A particle in a polyiamond of 40 triangles

·· ·· ·· ·· ·· ▲A ·· ▲B ▼C ·· ··
·· ▼D ▲E ▼F ▲G ▼H ▲I ▼J ▲K ▼L ··
▼M ▲N ▼O ▲P ▼Q ▲R ▼S ▲T ▼U ▲V ▼W
▲X ▼Y ▲Z ▼a ▲b ▼c ▲d ▼e ·· ·· ··
▼f ▲g ▼h ▲i ▼j ▲k ·· ·· ·· ·· ··
·· ▼l ▲m ▼n ·· ·· ·· ·· ·· ·· ··

These equilateral triangles of side 1 are joined along their common edges. Bound the lowest eigenvalue λ₁ of the continuum −∇² with hard walls. Is the uncorrected Crouzeix–Raviart level a lower bound?

Bounds are rounded outwards (lower ones down, upper ones up), and the tabulated levels μ are rounded down. Gaps and percentages come from the printed numbers.

The area is 10√3, so Faber–Krahn gives λ₁ ≥ 1.048. Along the three lattice directions, chord lengths ℓ are at most (6, 5, 4) in P; (6, 4, 4) in N, O and b; (5, 4, 4) in E, Z and a. Each chord costs at least π²/ℓ², |∇ψ|² is 2/3 of the three squared derivatives' sum, and no triangle, listed or not, has a smaller Σ1/ℓ² than the first, so λ₁ ≥ (2π²/3)(1/36 + 1/25 + 1/16) ≥ 0.8571.

Crouzeix–Raviart functions are linear on each triangle and match only at edge midpoints. Their lowest level μ obeys μu = 16u − 4s, where s sums u over the other edges of an edge's two triangles. By Collatz–Wielandt, the largest s/u for any positive u on the 48 inner edges bounds μ from below:

edge | u | s | s/u ≤
AH | 32 | 60 + 58 = 118 | 3.688
BC | 8 | 26 | 3.250
BJ | 26 | 8 + 51 + 35 = 94 | 3.616
DE | 25 | 35 + 56 = 91 | 3.640
EF | 35 | 25 + 56 + 48 = 129 | 3.686
EO | 56 | 25 + 35 + 62 + 85 = 207 | 3.697
FG | 48 | 35 + 60 + 81 = 176 | 3.667
GH | 60 | 32 + 48 + 81 + 58 = 219 | 3.650
GQ | 81 | 48 + 60 + 97 + 94 = 299 | 3.692
HI | 58 | 32 + 60 + 51 + 69 = 212 | 3.656
IJ | 51 | 26 + 58 + 69 + 35 = 188 | 3.687
IS | 69 | 58 + 51 + 84 + 62 = 255 | 3.696
JK | 35 | 26 + 51 + 19 + 32 = 128 | 3.658
KL | 19 | 35 + 32 = 67 | 3.527
KU | 32 | 35 + 19 + 41 + 22 = 117 | 3.657
MN | 32 | 62 + 55 = 117 | 3.657
NO | 62 | 56 + 32 + 55 + 85 = 228 | 3.678
NY | 55 | 32 + 62 + 39 + 69 = 202 | 3.673
OP | 85 | 56 + 62 + 97 + 98 = 313 | 3.683
PQ | 97 | 81 + 85 + 98 + 94 = 358 | 3.691
Pa | 98 | 85 + 97 + 89 + 91 = 362 | 3.694
QR | 94 | 81 + 97 + 84 + 84 = 346 | 3.681
RS | 84 | 69 + 94 + 84 + 62 = 309 | 3.679
Rc | 84 | 94 + 84 + 80 + 51 = 309 | 3.679
ST | 62 | 69 + 84 + 41 + 35 = 229 | 3.694
TU | 41 | 32 + 62 + 35 + 22 = 151 | 3.683
Te | 35 | 62 + 41 + 24 = 127 | 3.629
UV | 22 | 32 + 41 + 6 = 79 | 3.591
VW | 6 | 22 | 3.667
XY | 39 | 55 + 17 + 69 = 141 | 3.616
Xf | 17 | 39 + 23 = 62 | 3.648
YZ | 69 | 55 + 39 + 89 + 70 = 253 | 3.667
Za | 89 | 98 + 69 + 70 + 91 = 328 | 3.686
Zh | 70 | 69 + 89 + 46 + 54 = 258 | 3.686
ab | 91 | 98 + 89 + 80 + 69 = 336 | 3.693
bc | 80 | 84 + 91 + 69 + 51 = 295 | 3.688
bj | 69 | 91 + 80 + 51 + 33 = 255 | 3.696
cd | 51 | 84 + 80 + 24 = 188 | 3.687
de | 24 | 35 + 51 = 86 | 3.584
fg | 23 | 17 + 46 + 22 = 85 | 3.696
gh | 46 | 70 + 23 + 22 + 54 = 169 | 3.674
gl | 22 | 23 + 46 + 10 = 79 | 3.591
hi | 54 | 70 + 46 + 51 + 32 = 199 | 3.686
ij | 51 | 69 + 54 + 32 + 33 = 188 | 3.687
in | 32 | 54 + 51 + 12 = 117 | 3.657
jk | 33 | 69 + 51 = 120 | 3.637
lm | 10 | 22 + 12 = 34 | 3.400
mn | 12 | 32 + 10 = 42 | 3.500

So μ ≥ 16 − 4×207/56 = 17/14, from EO. Liu's bound 1/λ₁ ≤ 1/μ + (0.1893h)² allows for what such functions miss on triangles of side h. With h = 1 it gives λ₁ ≥ 1.163. From above, take a continuous piecewise linear ψ with these values on the lattice with h = 1/2, where dots lie on the wall:

                         ·       ·   ·   ·
                       ·   ·   ·   0   ·
     ·   ·   ·   ·   ·   3   ·   2   ·   ·   ·
       ·   3   6   8   9   8   6   4   1   ·
 ·   ·   ·   9  13  15  14  11   7   4   ·   ·   ·
   ·   3  10  16  18  18  15  10   5   2   0   ·
     ·   9  16  19  19  15  11   6   ·   ·   ·
   ·   7  13  17  17  13   8   5   ·
 ·   4  10  14  14  10   ·   ·   ·
   ·   5   9  10   8   3   ·
     ·   4   6   5   ·   ·   ·
       ·   2   3   ·
         ·   ·   ·

With Σψ² = 6016 and Σψψ′ = 16224 over neighbouring pairs, λ₁ ≤ 32(18048 − 16224)/(18048 + 16224) ≤ 1.704. On finer meshes, the same two methods give:

h | edges | μ | lower | upper | gap/upper | time
1/2 | 216 | 1.44241 | 1.424 | 1.692 | 16% | 10 ms
1/4 | 912 | 1.5068 | 1.5017 | 1.6013 | 6.2% | 20 ms
1/8 | 3744 | 1.53259 | 1.5312 | 1.5700 | 2.5% | 80 ms
1/16 | 15168 | 1.5430 | 1.5426 | 1.5583 | 1.0% | 0.8 s (also bounding λ₂ to λ₅)

Given λ₂ ≥ 2.74 from the last mesh, Lehmann–Goerisch with 4001 quartic functions narrows this to 1.550360 ≤ λ₁ ≤ 1.550442.

At h = 1, μ ≈ 1.282. With λ₁ ≈ 1.5504, and from h = 1 to 1/16, μ/λ₁ − 1 is −17%, −7.0%, −2.8%, −1.1% and −0.48%. So μ isn't seen to exceed λ₁ on these meshes, though only Liu's term guarantees a bound. That term accounts for 15% of the slack at h = 1/2 and 5.1% at 1/16.